Power iteration with two-sided bounds for Rydberg atoms with blockade on two triangles that share a side

The bonds ⟨ij⟩ are 1–2, 1–3, 2–3, 2–4, 3–4. Each atom is 0 or 1 (excited, at energy δ), and bonded atoms are never both excited. Each allowed flip has amplitude −g. Enclose the lowest eigenvalue E₀ for
  (a) g = 1; δ = −1
  (b) g = 1; δ = 1
  (c) g = 2 on sites 1, 4 and 1 elsewhere; δ = 0

Bounds are rounded outwards (lower ones down, upper ones up). Percentages come from the rounded numbers as printed.

(a) No off-diagonal element is positive, so by Perron–Frobenius some ground state is nonnegative and has every symmetry. Up to the site permutations (1 4) and (2 3), the amplitudes (with their weights) are ψ₁ on 0000 (1), ψ₂ on 1000 (2), ψ₃ on 0100 (2), ψ₄ on 1001 (1). The weight w counts the configurations that share an amplitude. H is symmetric for the squared norm Σ wψ², and ⟨H⟩ = Σ wψ(Hψ)/Σ wψ². On the amplitudes, H acts as
  (Hψ)₁ = −2ψ₂ − 2ψ₃
  (Hψ)₂ = −ψ₁ − ψ₂ − ψ₄
  (Hψ)₃ = −ψ₁ − ψ₃
  (Hψ)₄ = −2ψ₂ − 2ψ₄

For any positive ψ, E₀ lies between the least and the greatest ratio Hψ/ψ (Collatz–Wielandt), taken entry by entry. A well-chosen constant minus H amplifies the ground state. Apply −H repeatedly, removing common factors. Each row gives valid bounds, rounded outwards, with the first entry that sets each, and the best are kept:
ψ | Hψ | least ratio | greatest ratio
(1, 1, 1, 1) | (−4, −3, −2, −4) | −4.0000 (ψ₁) | −2.0000 (ψ₃)
(4, 3, 2, 4) | (−10, −11, −6, −14) | −3.6667 (ψ₂) | −2.5000 (ψ₁)
(10, 11, 6, 14) | (−34, −35, −16, −50) | −3.5715 (ψ₄) | −2.6666 (ψ₃)
(34, 35, 16, 50) | (−102, −119, −50, −170) | −3.4000 (ψ₂) | −3.0000 (ψ₁)
(102, 119, 50, 170) | (−338, −391, −152, −578) | −3.4000 (ψ₄) | −3.0400 (ψ₃)
The last ψ has ⟨H⟩ = (−34476 − 93058 − 15200 − 98260)/(10404 + 28322 + 5000 + 28900) ≤ −3.3182.

Hence −3.4 ≤ E₀ ≤ −3.3182, a gap of 6.2% of the trial energy's depth below the best unsymmetrized configuration (at −2). Numerically (uncertified) E₀ ≈ −3.3234, so the lower bound has 94% of the slack.

(b) Now
  (Hψ)₁ = −2ψ₂ − 2ψ₃
  (Hψ)₂ = −ψ₁ + ψ₂ − ψ₄
  (Hψ)₃ = −ψ₁ + ψ₃
  (Hψ)₄ = −2ψ₂ + 2ψ₄

Apply 2 − H repeatedly:
ψ | Hψ | least ratio | greatest ratio
(1, 1, 1, 1) | (−4, −1, 0, 0) | −4.0000 (ψ₁) | 0.0000 (ψ₃)
(6, 3, 2, 2) | (−10, −5, −4, −2) | −2.0000 (ψ₃) | −1.0000 (ψ₄)
(22, 11, 8, 6) | (−38, −17, −14, −10) | −1.7500 (ψ₃) | −1.5454 (ψ₂)
(82, 39, 30, 22) | (−138, −65, −52, −34) | −1.7334 (ψ₃) | −1.5454 (ψ₄)
(302, 143, 112, 78) | (−510, −237, −190, −130) | −1.6965 (ψ₃) | −1.6573 (ψ₂)
The last ψ has ⟨H⟩ = −274502/163274 ≤ −1.6812.

Hence −1.6965 ≤ E₀ ≤ −1.6812, a gap of 0.91% of the trial energy's depth below the best unsymmetrized configuration (at 0). Numerically E₀ ≈ −1.6813, so the lower bound has over 99% of the slack.

(c) Now
  (Hψ)₁ = −4ψ₂ − 2ψ₃
  (Hψ)₂ = −2ψ₁ − 2ψ₄
  (Hψ)₃ = −ψ₁
  (Hψ)₄ = −4ψ₂

Apply 2 − H repeatedly:
ψ | Hψ | least ratio | greatest ratio
(1, 1, 1, 1) | (−6, −4, −1, −4) | −6.0000 (ψ₁) | −1.0000 (ψ₃)
(8, 6, 3, 6) | (−30, −28, −8, −24) | −4.6667 (ψ₂) | −2.6666 (ψ₃)
(23, 20, 7, 18) | (−94, −82, −23, −80) | −4.4445 (ψ₄) | −3.2857 (ψ₃)
(140, 122, 37, 116) | (−562, −512, −140, −488) | −4.2069 (ψ₄) | −3.7837 (ψ₃)
(421, 378, 107, 360) | (−1726, −1562, −421, −1512) | −4.2000 (ψ₄) | −3.9345 (ψ₃)
The last ψ has ⟨H⟩ = −2541932/615507 ≤ −4.1298.

Hence −4.2 ≤ E₀ ≤ −4.1298, a gap of 1.7% of the trial energy's depth below the best unsymmetrized configuration (at 0). Numerically E₀ ≈ −4.1306, so the lower bound has 99% of the slack.